Two-dimensional H₂⁺ at a bond length of 1 in an elliptical cavity, odd in z: a moment bootstrap for the energy, and which identities to add

An electron moves in the xz plane around two fixed nuclei on the z axis: A, of charge 1, at z = −0.5, and B, of charge 1, at z = 0.5. Its distances are a from A and b from B. A hard wall confines it to a + b ≤ 5. E is the lowest level that is odd in z. In atomic units, without the constant Coulomb energy between A and B,
  H = −∇²/2 + V, with V = −1/a − 1/b.
A large variational calculation gives E ≈ −1.99860 (computed). The task is to prove a lower bound without a basis set.

Use the elliptic coordinates λ = a + b and μ = a − b, and let p = λ² − μ², so that 1 ≤ λ ≤ 5, −1 ≤ μ ≤ 1 and V = −4λ/p. The lowest state is unique and has no nodes beyond those that its symmetry forces, so it is χ times a function of λ and μ that is even in μ, where χ = z. As ∇²χ = 0, ∇²(χf) = χΔf, where Δf = ∇²f + 2∇χ·∇f/χ. Then
  |∇λ|² = 4(λ² − 1)/p, |∇μ|² = 4(1 − μ²)/p, ∇λ·∇μ = 0, Δλ = 12λ/p − 8/(λp), Δμ = 8/(μp) − 12μ/p.

Let ψ be the lowest state, ⟨X⟩ the mean of X with weight |ψ|², and g = ∇ ln(ψ/χ). For any function f, ⟨f(H − E)⟩ = 0, which after integrating by parts reads
  ⟨f|g|²/2 + f(V − E) − Δf/4⟩ = 0.
For any vector field Y, integrating by parts gives
  ⟨Y·g + div Y/2⟩ = 0,
where div includes the weight |χ|², so that div(h∇v) = ∇h·∇v + hΔv. Here Y and ∇f must stay bounded near the charges, have no jumps, and grow at most like a power, so that no boundary term is left. The bootstrap keeps a few of these identities, forgets that they come from a wave function, and allows any probability distribution of the configuration and of g that satisfies them. The bound is the lowest energy of any allowed distribution. An identity that this distribution already satisfies can't improve it alone. One that it violates may not either, if other distributions tie with it. To prove a bound, add the identities with multipliers, so that f and Y become sums. Completing the square in g gives
  ⟨f(V − E) − Δf/4 + div Y/2 − |Y|²/(2f)⟩ ≤ 0, provided that f ≥ 0.
So if the function in these brackets is nowhere negative with E₀ in place of E, then (E − E₀)⟨f⟩ ≥ 0, and E ≥ E₀. “Proved” means that this was verified rigorously for all configurations by Bernstein subdivision. Proved bounds are rounded down, and the gaps and their percentages come from the bounds and E as printed. Limits are for ε → 0⁺, and a vanishing probability can still add to a mean that is large there. The distributions are rounded, so they meet even the kept identities only to within about 3% of their terms.

Each round scans a list of 26 simple identities for single additions, taking each f with its matching Y. It also looks for groups, by adding all the identities up to some degree and, if they gain, dropping the least useful in turn. It sets aside additions that gain too little, are numerically doubtful, or would bring more than 6 new identities or 17 in all. Of the rest it keeps the one with the largest estimate of ln(old gap/new gap)/(n + 1), even if another has a better bound. Here n is the number of identities added, and the gap is to the computed E. Any other additions shown are picked afterwards, and only if their bounds are worse and don't nearly tie. The tests on the distributions also come afterwards, and play no part in the choice.

Start with (1) and (2):
  (1) f = 1: ⟨|g|²⟩/2 − 4⟨λ/p⟩ − E = 0.
  (2) Y = ∇λ: ⟨∇λ·g⟩ + 6⟨λ/p⟩ − 4⟨1/(λp)⟩ = 0.
With f = 1 and Y = 2∇λ, E ≥ −6.4 is proved, which leaves a gap of 4.4 to the computed E.
The allowed distribution with the lowest energy is about this one (computed), which no wave function has:
  probability 1 at λ = 5, μ = 1 (at the wall, on the axis, 2.0 from B), with g = −2∇λ
  probability 6.8ε at λ = 1 + ε, μ = 1 (at B), with g = −2∇λ

Round 1. Some of the candidate identities, tested on this distribution with E = −6.4:
  (3) Y = λμ∇μ: ⟨λμ∇μ·g⟩ + 6⟨λ/p⟩ − 8⟨λμ²/p⟩ = 0.
    Here the left side is 0 + 21.7 − 28.9 ≈ −7.2.
  (4) Y = λ²∇λ: ⟨λ²∇λ·g⟩ + 10⟨λ³/p⟩ − 8⟨λ/p⟩ = 0.
    Here the left side is −200 + 86 − 29 ≈ −143.
  (5) Y = μ∇μ: ⟨μ∇μ·g⟩ + 6⟨1/p⟩ − 8⟨μ²/p⟩ = 0.
    Here the left side is 0 + 20.7 − 27.5 ≈ −6.8.
  (6) f = λ: ⟨λ|g|²⟩/2 + 2⟨1/(λp)⟩ − 3⟨λ/p⟩ − 4⟨λ²/p⟩ − E⟨λ⟩ = 0.
    Here the left side is 40.0 + 6.8 − 10.8 − 17.8 + 32.0 ≈ 50.2.
  (7) Y = λ∇λ: ⟨λ∇λ·g⟩ + 8⟨λ²/p⟩ − 6⟨1/p⟩ = 0.
    Here the left side is −40.0 + 35.5 − 20.7 ≈ −25.2.
Adding identities to those kept so far would give (computed):
  (3): E ≥ −4.1
  (4): E ≥ −3.6
  (5) and (6): E ≥ −2.3
  (6) and (7): E ≥ −3.0
Keep (5) and (6). Leaving one of them out would give, for example (computed):
  (5) alone: E ≥ −3.8
  (6) alone: E ≥ −3.0
With f = 1 + 0.5λ and Y = 2.85∇λ − 0.42μ∇μ, E ≥ −2.28 is proved, which leaves a gap of 0.28.
The allowed distribution with the lowest energy is about this one (computed), which no wave function has:
  probability 0.74 at λ = 1.83, μ = 1 (on the axis, 0.42 from B), with g = −1.49∇λ + 0.22∇μ
  probability 0.26 at λ = 1, μ = 0.83 (between A and B, 0.085 from B), with g = −1.9∇λ + 0.23∇μ

Round 2. Some of the candidate identities, tested on this distribution with E = −2.28:
  (8) Y = μ²∇λ: ⟨μ²∇λ·g⟩ + 6⟨λμ²/p⟩ − 4⟨μ²/(λp)⟩ = 0.
    Here the left side is −4.41 + 6.91 − 2.99 ≈ −0.49.
  (3) as above.
    Here the left side is 0.20 + 8.47 − 9.22 ≈ −0.55.
  (9) f = λ²: ⟨λ²|g|²⟩/2 + 6⟨1/p⟩ − 8⟨λ²/p⟩ − 4⟨λ³/p⟩ − E⟨λ²⟩ = 0.
    Here the left side is 11.0 + 6.9 − 15.1 − 11.1 + 6.2 ≈ −2.1.
  (4) as above.
    Here the left side is −14.8 + 27.7 − 11.3 ≈ 1.6.
  (7) as above.
    Here the left side is −8.1 + 15.1 − 6.9 ≈ 0.1.
Adding identities to those kept so far would give (computed):
  (8): E ≥ −2.238
  (3): E ≥ −2.238
  (4) and (9): E ≥ −2.158
  (7): E ≥ −2.250
Keep (4) and (9). Leaving one of them out would give, for example (computed):
  (4) alone: E ≥ −2.197
  (9) alone: E ≥ −2.171
With f = 1 + 1.27λ − 0.23λ² and Y = (4.063 − 0.1λ²)∇λ − 0.54μ∇μ, E ≥ −2.16 is proved, which leaves a gap of 0.16.
The allowed distribution with the lowest energy is left out, because once rounded it would make an addition that gains look useless.

Round 3. Adding identities to those kept so far would give (computed):
  (3): E ≥ −2.128
  (7): E ≥ −2.155
  (8): E ≥ −2.133
Keep (3). With f = 1 + 1.34λ − 0.23λ² and Y = (4.215 − 0.09λ²)∇λ + (−0.34μ − 0.2λμ)∇μ, E ≥ −2.13 is proved, which leaves a gap of 0.13.
The allowed distribution with the lowest energy is about this one (computed), which no wave function has:
  probability 0.779 at λ = 1.67, μ = 0.89 (0.39 from B), with g = −1.53∇λ + 0.23∇μ
  probability 0.17 at λ = 1, μ = 0.87 (between A and B, 0.065 from B), with g = −1.95∇λ + 0.22∇μ
  probability 0.051 at λ = 5, μ = 0 (at the wall, in the midplane), with g = −1.01∇λ

Round 4. Some of the candidate identities, tested on this distribution with E = −2.13:
  (10) f = λ³: ⟨λ³|g|²⟩/2 + 12⟨λ/p⟩ − 15⟨λ³/p⟩ − 4⟨λ⁴/p⟩ − E⟨λ³⟩ = 0.
    Here the left side is 27.8 + 16.3 − 41.6 − 20.0 + 21.7 ≈ 4.2.
  (11) Y = λ³∇λ: ⟨λ³∇λ·g⟩ + 12⟨λ⁴/p⟩ − 10⟨λ²/p⟩ = 0.
    Here the left side is −44.6 + 60.1 − 18.4 ≈ −2.9.
  (12) f = μ²: ⟨μ²|g|²⟩/2 − 6⟨1/p⟩ + 8⟨μ²/p⟩ − 4⟨λμ²/p⟩ − E⟨μ²⟩ = 0.
    Here the left side is 2.61 − 6.55 + 6.71 − 4.18 + 1.59 ≈ 0.18.
  (8) as above.
    Here the left side is −3.38 + 6.27 − 2.86 ≈ 0.03.
Adding identities to those kept so far would give (computed):
  (10) and (11): E ≥ −2.051
  (8) and (12): E ≥ −2.118
Keep (10) and (11). Leaving one of them out would give, for example (computed):
  (11) alone: E ≥ −2.088
  (10) alone: E ≥ −2.074
With f = 1 + 18.26λ − 8.16λ² + 1.2λ³ and Y = (27.37 − 4λ² + λ³)∇λ + (−2.5μ − 0.6λμ)∇μ, E ≥ −2.053 is proved, which leaves a gap of 0.054.
The allowed distribution with the lowest energy is about this one (computed), which no wave function has:
  probability 0.481 at λ = 1.44, μ = 1 (on the axis, 0.22 from B), with g = −1.58∇λ + 0.24∇μ
  probability 0.28 at λ = 2.6, μ = 0 (in the midplane), with g = −1.24∇λ
  probability 0.21 at λ = 1, μ = 0.8 (between A and B, 0.10 from B), with g = −1.98∇λ + 0.2∇μ
  probability 0.029 at λ = 4.1, μ = 1 (on the axis, 1.6 from B), with g = −1.36∇λ + 0.23∇μ

Round 5. Some of the candidate identities, tested on this distribution with E = −2.053:
  (13) Y = λ²μ∇μ: ⟨λ²μ∇μ·g⟩ + 6⟨λ²/p⟩ − 8⟨λ²μ²/p⟩ = 0.
    Here the left side is 0.1 + 10.9 − 10.7 ≈ 0.3.
  (8) as above.
    Here the left side is −3.20 + 6.16 − 2.74 ≈ 0.22.
  (7) as above.
    Here the left side is −8.1 + 14.6 − 6.4 ≈ 0.1.
Adding identities to those kept so far would give (computed):
  (13): E ≥ −2.040
  (8): E ≥ −2.043
  (7): no gain (meaning under about 1% of what is left to gain)
Keep (13). With f = 1 + 27.3λ − 12.07λ² + 1.63λ³ and Y = (40.1 − 6λ² + 1.3λ³)∇λ + (−1.94μ − 3.4λμ + 0.9λ²μ)∇μ, E ≥ −2.041 is proved, which leaves a gap of 0.042.
One more round was tried, but did not end in a better proved bound.

With 10 identities, the gap is 0.96% of the first one.